A ladder of bounds on the lowest ¹Σ⁺ and ³Σ⁺ levels of LiHeH⁴⁺ (line with spacings R and 2R, R = 1.25 bohr)

Two electrons move in the continuum around fixed nuclei: Li, He and H lie on a line in that order, with spacings R and 2R, where R = 1.25. In atomic units Ĥ = h₁ + h₂ + 1/r₁₂, with h = −∇²/2 − 3/r_Li − 2/r_He − 1/r_H. Energies omit the nuclear repulsion, 6/1.25 + 2/2.5 + 3/3.75 = 6.4. The point group is C∞v, of whose rotations about the z axis only multiples of 45° are used to sort the states. In each of the sectors ¹Σ⁺ (totally symmetric) and ³Σ⁺, the levels are E₀ ≤ E₁ ≤ …, with each multiplet counted once. Enclose E₀.

Bounds are rounded outwards (lower ones and ρ down, upper ones up). Percentage gaps come from the printed numbers.

The simplest bound unites the centres. With the hydrogen-like g_A = −∇²/2 − 6/r_A, h = (1/2)g_Li + (1/3)g_He + (1/6)g_H, so dropping the repulsion and filling each g's shells gives at least −36 for singlets (1s²) and −22.5 for triplets (1s 2s). The states of h below −0.85 are counted by the eigenvalues above 1 of its Birman–Schwinger kernel. Expanding that in 1950 Sturmians, with a bound on the rest, shows that eigenvalue number 31 is at most 0.986, so there are only 30: 10×σ + 6×π + 3×δ + φ. Gaussian orbitals |i⟩ approximate those, and 3×σ + 2×π more allow for correlation. Bounds on their residuals prove h ≥ Σ eᵢ|i⟩⟨i| − 0.85(1 − P), where P projects on all 37. These are the main ones used below, with their radius about the centre of charge, their mean inverse distance from each kind of centre (which shows where they sit) and their e:

orbital | √⟨r²⟩ | ⟨1/r_Li⟩ | ⟨1/r_He⟩ | ⟨1/r_H⟩ | e
1σ | 1.10 | 2.86 | 0.93 | 0.28 | −6.458
2σ | 0.864 | 1.08 | 2.10 | 0.38 | −4.411
3σ | 2.15 | 0.64 | 0.62 | 0.49 | −2.348
4σ | 2.3 | 0.66 | 0.54 | 0.64 | −2.184
5σ | 2.2 | 0.67 | 0.75 | 0.31 | −1.868
6σ | 2.8 | 0.48 | 0.55 | 0.82 | −1.563

¹Σ⁺ has 13·14/2 (σ⊗σ) + 8·9/2 (π⊗π) + 3·4/2 (δ⊗δ) + 1·2/2 (φ⊗φ) = 134 configurations. ³Σ⁺ has 13·12/2 (σ⊗σ) + 8·7/2 (π⊗π) + 3·2/2 (δ⊗δ) = 109 configurations. Without repulsion a configuration has its bare energy, the sum of its e. A state with an electron outside P is only known to lie above −6.458 − 0.85 = −7.308, a ceiling on every bound from these orbitals. Bazley's projection restores part of the repulsion: by Cauchy–Schwarz, 1/r₁₂ is at least the operator that is (Q r₁₂ Q)⁻¹ on a set Q of configurations and 0 elsewhere, so that replacement lowers every level.

Alone in Q, a configuration is lifted by 1/⟨r₁₂⟩, which is less than its true ⟨1/r₁₂⟩, while the others stay at their bare energies. The lowest few are:

sector | configuration | bare | ⟨r₁₂⟩ | bare + 1/⟨r₁₂⟩ | ⟨1/r₁₂⟩
¹Σ⁺ | (1σ)² | −6.458 − 6.458 = −12.916 | 0.7763 | −11.63 | 1.78
¹Σ⁺ | 1σ 2σ | −6.458 − 4.411 = −10.869 | 1.209 | −10.04 | 1.15
¹Σ⁺ | (2σ)² | −4.411 − 4.411 = −8.822 | 1.083 | −7.90 | 1.30
¹Σ⁺ | 1σ 3σ | −6.458 − 2.348 = −8.806 | 2.190 | −8.35 | 0.650
¹Σ⁺ | 1σ 4σ | −6.458 − 2.184 = −8.642 | 2.441 | −8.23 | 0.601
³Σ⁺ | 1σ 2σ | −6.458 − 4.411 = −10.869 | 1.430 | −10.17 | 0.790
³Σ⁺ | 1σ 3σ | −6.458 − 2.348 = −8.806 | 2.229 | −8.36 | 0.561
³Σ⁺ | 1σ 4σ | −6.458 − 2.184 = −8.642 | 2.458 | −8.24 | 0.509
³Σ⁺ | 1σ 5σ | −6.458 − 1.868 = −8.326 | 1.990 | −7.82 | 0.625
³Σ⁺ | 1σ 6σ | −6.458 − 1.563 = −8.021 | 3.162 | −7.70 | 0.414

With Q made of all configurations of the lowest orbitals (44 s in all), each sector's first two levels are bounded as follows:

orbitals | size of Q in ¹Σ⁺ | E₀ ≥ | E₁ ≥ | size of Q in ³Σ⁺ | E₀ ≥ | E₁ ≥
1 | 1 | −11.628 | −10.869 | 0 | −10.869 | −8.806
2 | 3 | −11.591 | −9.965 | 1 | −10.170 | −8.806
4 | 4 | −11.585 | −9.964 | 1 | −10.170 | −8.806
5 | 7 | −11.575 | −9.956 | 3 | −10.158 | −8.642
7 | 16 | −11.555 | −9.941 | 10 | −10.152 | −8.379
12 | 25 | −11.549 | −9.920 | 16 | −10.143 | −8.370
18 | 47 | −11.539 | −9.916 | 34 | −10.141 | −8.366
30 | 83 | −11.536 | −9.910 | 63 | −10.138 | −8.364
32 | 106 | −11.500 | −9.886 | 84 | −10.121 | −8.358
37 | 134 | −11.435 | −9.832 | 109 | −10.108 | −8.355

For a normalized ψ of K symmetrized correlated Gaussians, λ = ⟨Ĥ⟩ is an upper bound and r = (Ĥ − λ)ψ is the residual. If λ < ρ ≤ E₁, then (Ĥ − E₀)(Ĥ − ρ) ≥ 0, which gives Temple's E₀ ≥ λ − ‖r‖²/(ρ − λ). Even with half its kinetic energy, h is certified to stay above −12.1. So with T the electrons' kinetic energy and any s > 0, Ĥ + c ≥ (T + s)/2 for c = 24.2 + s/2. Dividing the product by Ĥ + c discounts the residual's short wavelengths, and gives the weighted bound E₀ ≥ λ − μ(ρ + c)/(ρ − λ) for a certified μ ≥ 2⟨r|(T + s)⁻¹|r⟩. Both norms are rounded up far enough to cover the rounding of λ.

¹Σ⁺ has ρ = −9.832, s = 5 and c = 26.7:

K | λ | ‖r‖² | μ | Temple's bound | weighted bound | seconds
4 | −11.175 | 26.1 | 0.242 | −30.7 | −14.215 | 0.2
8 | −11.285 | 17.2 | 0.0798 | −23.2 | −12.212 | 0.6
16 | −11.314 | 11.3 | 0.0191 | −18.94 | −11.532 | 1.1
32 | −11.3215 | 3.95 | 0.00267 | −13.98 | −11.3518 | 2.3
64 | −11.32251 | 1.71 | 0.000236 | −12.47 | −11.32519 | 5.2
128 | −11.322598 | 0.626 | 1.53×10⁻⁵ | −11.743 | −11.322772 | 15
256 | −11.3226030 | 0.330 | 2.36×10⁻⁶ | −11.544 | −11.3226298 | 53

In the last row ρ − λ = 1.4906030, so the weighted bound subtracts 2.36×10⁻⁶·16.868/1.4906030 ≤ 0.0000268.

³Σ⁺ has ρ = −8.355, s = 5 and c = 26.7:

K | λ | ‖r‖² | μ | Temple's bound | weighted bound | seconds
4 | −9.969 | 22.5 | 0.199 | −24.0 | −12.231 | 0.2
8 | −10.055 | 14.9 | 0.0663 | −18.82 | −10.771 | 0.4
16 | −10.084 | 9.10 | 0.0153 | −15.35 | −10.247 | 1.1
32 | −10.0908 | 3.82 | 0.00261 | −12.30 | −10.1184 | 2.0
64 | −10.09184 | 1.80 | 0.000270 | −11.13 | −10.09470 | 5.0
128 | −10.091943 | 0.527 | 2.27×10⁻⁵ | −10.396 | −10.092183 | 14
256 | −10.0919510 | 0.302 | 2.60×10⁻⁶ | −10.266 | −10.0919785 | 51

In the last row ρ − λ = 1.7369510, so the weighted bound subtracts 2.60×10⁻⁶·18.345/1.7369510 ≤ 0.0000275.

Here are the lower bounds together. In brackets is each one's gap to the best upper bound, relative to the ionization energy (the ion's ground energy, from a separate trial function, less this level's upper bound: −6.454 + 11.322 = 4.868 for ¹Σ⁺, −6.454 + 10.091 = 3.637 for ³Σ⁺).

method | ¹Σ⁺ | ³Σ⁺
united centres | −36 (507%) | −22.5 (341%)
bare | −12.916 (33%) | −10.869 (21%)
Bazley, one configuration | −11.628 (6.3%) | −10.170 (2.1%)
Bazley, 37 orbitals | −11.435 (2.3%) | −10.108 (0.44%)
Temple | −11.544 (4.5%) | −10.266 (4.8%)
weighted | −11.3226298 (0.00055%) | −10.0919785 (0.00076%)
E₀ ∈ | [−11.3226298, −11.3226030] | [−10.0919785, −10.0919510]

³Σ⁺ − ¹Σ⁺ is in [1.2306245, 1.2306788], and the first row whose bound on ³Σ⁺ proves that order is "bare". Adding 6.4 for the centres puts ¹Σ⁺ above −4.923, at least 2.299 above separated ground-state Li⁺ + He²⁺ + H⁺ (at most −(3 − 5/16)² ≤ −7.222, by a screened 1s² trial function). Adding 6.4 for the centres puts ³Σ⁺ above −3.692, at least 2.808 above separated ground-state Li²⁺ + He⁺ + H⁺ (−9/2 − 2 = −6.5). The lowest triplet is ³Σ⁺, as the same methods give ³Π ≥ −8.463, ³Δ ≥ −7.572 and at least −7.308 in every other sector. The last trial functions have these means, which are not bounds (Σ runs over the electrons, and equivalent centres are averaged):

state | kinetic energy | r₁₂ | 1/r₁₂ | Σ1/r_Li | Σ1/r_He | Σ1/r_H
¹Σ⁺ | 6.874 | 0.964 | 1.400 | 4.926 | 2.122 | 0.576
³Σ⁺ | 7.405 | 1.50 | 0.751 | 3.874 | 2.980 | 0.667